The fourth gap of the optical superlattice −3 cos 2x − 4 cos 8x

An atom on the infinite line has H = −d²/dx² + V with V = −3 cos 2x − 4 cos 8x, of period π, in recoil units. Bound the gap between bands 4 and 5.

Bounds are rounded outwards (lower ones down, upper ones up). Percentages, and bounds on the gap for this V, come from the printed numbers.

V is even, so by Floquet theory gap n lies between the levels aₙ and bₙ that grow out of cos nx and sin nx. Here they are a₄ and b₄, of period π. Adding the amplitudes gives V ≥ v = −7.

a₄ is the third level among 1, cos 2x, cos 4x, …, where
V × 1 = −3 cos 2x − 4 cos 8x
V cos 2x = −1.5 − 1.5 cos 4x − 2 cos 6x − 2 cos 10x
V cos 4x = −1.5 cos 2x − 2 cos 4x − 1.5 cos 6x − 2 cos 12x
Twice the mean of f(H − E)g, for f and g up to cos 4x, is the matrix

  [−2E, −3, 0]
  [−3, 4 − E, −1.5]
  [0, −1.5, 14 − E]

At E = 14.23 its pivots in Gaussian elimination (exact in sign) are −28.5, −9.91 and −0.00304. As three are negative, min–max gives a₄ < 14.23. On the omitted waves H − E ≥ q² + v − E, where q ≥ 6 is the wave number. So the Schur complement is at least the matrix minus Σ uuᵀ/(q² + v − E), with u each wave's column of couplings. For the lower bound take E = 14.1:

omitted | u | denominator
cos 6x | (0, −2, −1.5) | 36 − 7 − 14.1 = 14.9
cos 8x | (−4, 0, 0) | 64 − 7 − 14.1 = 42.9
cos 10x | (0, −2, 0) | 100 − 7 − 14.1 = 78.9
cos 12x | (0, 0, −2) | 144 − 7 − 14.1 = 122.9

The entries that change are
(1, 1): −28.2 − 16/42.9 ≈ −28.57296
(2, 2): −10.1 − 4/14.9 − 4/78.9 ≈ −10.41915
(2, 3): −1.5 − 3/14.9 ≈ −1.70134
(3, 3): −0.1 − 2.25/14.9 − 4/122.9 ≈ −0.28355

The pivots become −28.6, −10.1 and 0.00292. As only two are negative, a₄ ≥ 14.1.

b₄ is the second level among sin 2x, sin 4x, sin 6x, …, where
V sin 2x = −1.5 sin 4x + 2 sin 6x − 2 sin 10x
V sin 4x = −1.5 sin 2x + 2 sin 4x − 1.5 sin 6x − 2 sin 12x
V sin 6x = 2 sin 2x − 1.5 sin 4x − 1.5 sin 8x − 2 sin 14x
Up to sin 6x the matrix is

  [4 − E, −1.5, 2]
  [−1.5, 18 − E, −1.5]
  [2, −1.5, 36 − E]

At E = 18.01 its pivots are −14.0, 0.151 and −1.23. As two are negative, b₄ < 18.01. For the lower bound take E = 17.96:

omitted | u | denominator
sin 8x | (0, 0, −1.5) | 64 − 7 − 17.96 = 39.04
sin 10x | (−2, 0, 0) | 100 − 7 − 17.96 = 75.04
sin 12x | (0, −2, 0) | 144 − 7 − 17.96 = 119.04
sin 14x | (0, 0, −2) | 196 − 7 − 17.96 = 171.04

The entries that change are
(1, 1): −13.96 − 4/75.04 ≈ −14.0133
(2, 2): 0.04 − 4/119.04 ≈ 0.0064
(3, 3): 18.04 − 2.25/39.04 − 4/171.04 ≈ 17.9590

The pivots become −14.0, 0.167 and 0.647. As only one is negative, b₄ ≥ 17.96.

So 3.73 ≤ b₄ − a₄ ≤ 3.91. With other numbers of waves in each sector:

waves | a₄ | b₄ | uncertainty/gap | time
3 | [14.10, 14.23] | [17.965, 18.001] | 4.3% | 3 ms
4 | [14.130, 14.165] | [17.965, 18.000] | 1.8% | 3 ms
5 | [14.130, 14.164] | [17.966, 18.000] | 1.8% | 2 ms
6 | [14.131, 14.163] | [17.96782, 17.96809] | 0.84% | 2 ms
7 | [14.132826, 14.132925] | [17.9678345, 17.9678376] | 0.0027% | 3 ms
8 | [14.1328299, 14.1328328] | [17.9678345, 17.9678373] | 0.00015% | 3 ms

The gap therefore lies in [3.8350017, 3.8350074].

Perturbatively, a₄ − b₄ is about twice the amplitude for scattering from wave number −4 to 4. Keeping only forward steps:
−4 → −2 → 0 → 2 → 4: (−1.5)×(−1.5)×(−1.5)×(−1.5)/(12×16×12) ≈ 0.00220
−4 → 4: −2
Twice their sum is about −4.00, which is 1.04 times the true value.

Changing one amplitude:

amplitude of cos 8x | a₄ − b₄
4 | [3.84, 3.85]
0 | [0.00432, 0.00433]
−2 | [−1.92, −1.91]
−4 | [−3.84, −3.83]
−8 | [−7.67, −7.66]
−12 | [−11.5, −11.4]

The change of sign proves that gap 4 closes for some amplitude between −2 and 0.